46 particles with the Riesz repulsion 1/r⁶ in a periodic 2D cell

46 identical classical particles lie in a periodic cell of area 46, which is a rhombus with cos γ = 1/4. They and their images interact by v(r) = 1/r⁶. Enclose e₀, the least value of the energy per particle e.

Bounds, including those on the frustration, are rounded outwards (lower ones down, upper ones up). Gaps come from the printed bounds.

The edges are 6.893, 6.893, and the wave exp(2πik·x) with indices (n₁ n₂) has k² = q/89.079, where q = 2n₁² + 2n₂² − n₁n₂. Take Ewald's split v = s + w with s = ∫ exp(−τr²) τ² dτ/Γ(3) over τ > π, and let a hat denote the Fourier transform. Then e = b + ½ Σ s(r) + ½ Σ m ŵ(k). The first sum is over a particle's partners and images, averaged over particles, and the second over k ≠ 0, with m = |Σ exp(2πik·x)|²/2116. The constant is b = [ŵ(0) − w(0)]/2 = 1.29193. Both sums are nonnegative, so e₀ ≥ 1.291.

A Bravais lattice fits if its reciprocal basis has integer indices with determinant ±46. The best found are:
basis | q | first three r (partners) | ½ Σ s | ½ Σ m ŵ | e, at most
(1 7) (7 3) | 93, 95 | 1.022 (2), 1.033 (2), 1.199 (2) | 0.66580 | 0.21465 | 2.1724
(2 −6) (7 2) | 92, 92 | 1.016 (4), 1.245 (2), 1.607 (2) | 0.7103 | 0.2234 | 2.226
(5 −3) (7 5) | 83, 113 | 0.965 (2), 1.126 (2), 1.161 (2) | 0.7457 | 0.2274 | 2.266
(4 6) (7 −1) | 80, 107 | 0.948 (2), 1.096 (2), 1.24 (2) | 0.838 | 0.244 | 2.374
The best of 304 numerical descents is lower by 0.0251. A particle's nearest partners average 0.13 at 0.95, 0.087 at 0.97, 4.35 at 1.00–1.10, 0.91 at 1.11–1.14, 0.17 at 1.16 and 0.17 at 1.23, and its verified energy gives e₀ ≤ 2.1473.

Following Delsarte and Yudin, move a function g(x) = Σ g_k cos(2πk·x)/46 from the first sum to the second. Both stay nonnegative if g lies below s summed over images and g_k ≥ −ŵ(k), and the bound rises by [g₀ − g(0)]/2. Linear programs find g, and Taylor bounds on boxes prove the inequality. Gaps are relative to the 0.855 between b and the upper bound. Unused waves have g_k = 0, so their ½ Σ m ŵ is dropped, which is listed for the best trial on the same scale. The relaxed (dual) optimum can give an unused wave an impossible m ≤ −0.002, and the first with k² < 5.5 is named.
q up to | waves | lower bound | gap | dropped | violated | seconds
27 | 42 | 1.351 | 93% | 25% | m(4 1) = −0.55 | 0.2
57 | 94 | 1.727 | 49% | 24% | m(4 −3) = −0.31 | 0.3
98 | 162 | 1.862 | 33% | 15% | m(7 5) = −0.0038 | 0.9
197 | 324 | 2.0676 | 9.3% | under 0.1% | m(10 0) = −0.23 | 0.8
293 | 480 | 2.0790 | 8.0% | under 0.1% | m(10 −5) = −0.019 | 2.3
443 | 722 | 2.0797 | 7.9% | under 0.1% | m(10 −9) = −0.084 | 2.4
So 2.0797 ≤ e₀ ≤ 2.1473.

Some waves of the best certificate, with m averaged over those related by symmetry (uncertified; 0 means zero within the solvers' tolerance):
indices | number | q | k | ŵ | ŵ + g_k | m, relaxed | m, trial
(1 0) | 4 | 2 | 0.150 | 6.80 | 11.1 | 0 | 6×10⁻⁵
(1 1) | 2 | 3 | 0.184 | 6.39 | 10.5 | 0 | 5×10⁻⁵
(1 −1) | 2 | 5 | 0.237 | 5.67 | 9.45 | 0 | 1×10⁻⁶
(4 −4) | 2 | 80 | 0.948 | 0.171 | 0.071 | 0 | 0.044
(6 −1) | 4 | 80 | 0.948 | 0.171 | 0.049 | 0 | 0.0013
(6 4) | 4 | 80 | 0.948 | 0.171 | 0.056 | 0 | 0.00043
(5 −3) | 4 | 83 | 0.965 | 0.151 | 0.050 | 0 | 0.019
(6 −2) | 4 | 92 | 1.016 | 0.104 | 0 | 0.044 | 0.015
(6 5) | 4 | 92 | 1.016 | 0.104 | 0 | 0.024 | 0.00077
(7 2) | 4 | 92 | 1.016 | 0.104 | 0 | 0.047 | 0.014
(7 1) | 4 | 93 | 1.022 | 0.0993 | 0 | 0.033 | 0.27
(7 3) | 4 | 95 | 1.033 | 0.0914 | 0 | 0.044 | 0.011
(7 0) | 4 | 98 | 1.049 | 0.0807 | 0 | 0.19 | 0.018
(5 −4) | 4 | 102 | 1.070 | 0.0684 | 0 | 0.14 | 0.089
(7 4) | 4 | 102 | 1.070 | 0.0684 | 0 | 0.23 | 0.47
(7 −1) | 4 | 107 | 1.096 | 0.0557 | 0 | 0.40 | 0.0048
(6 −3) | 4 | 108 | 1.101 | 0.0534 | 0 | 0.088 | 0.32
(6 6) | 2 | 108 | 1.101 | 0.0534 | 0 | 0.43 | 3×10⁻⁶
(7 5) | 4 | 113 | 1.126 | 0.0435 | 0 | 0.022 | 0.013
(7 −2) | 4 | 120 | 1.161 | 0.0327 | 0.012 | 0 | 0.0052
Over all waves, and from unrounded values, the trial's ½ Σ (ŵ + g_k) m is 36% of the gap, with 5% from (4 −4), and its pairs' s − g is the rest.

The infinite triangular crystal has e = 2.07063. This cell provably frustrates it, by between 0.0090 and 0.077 per particle.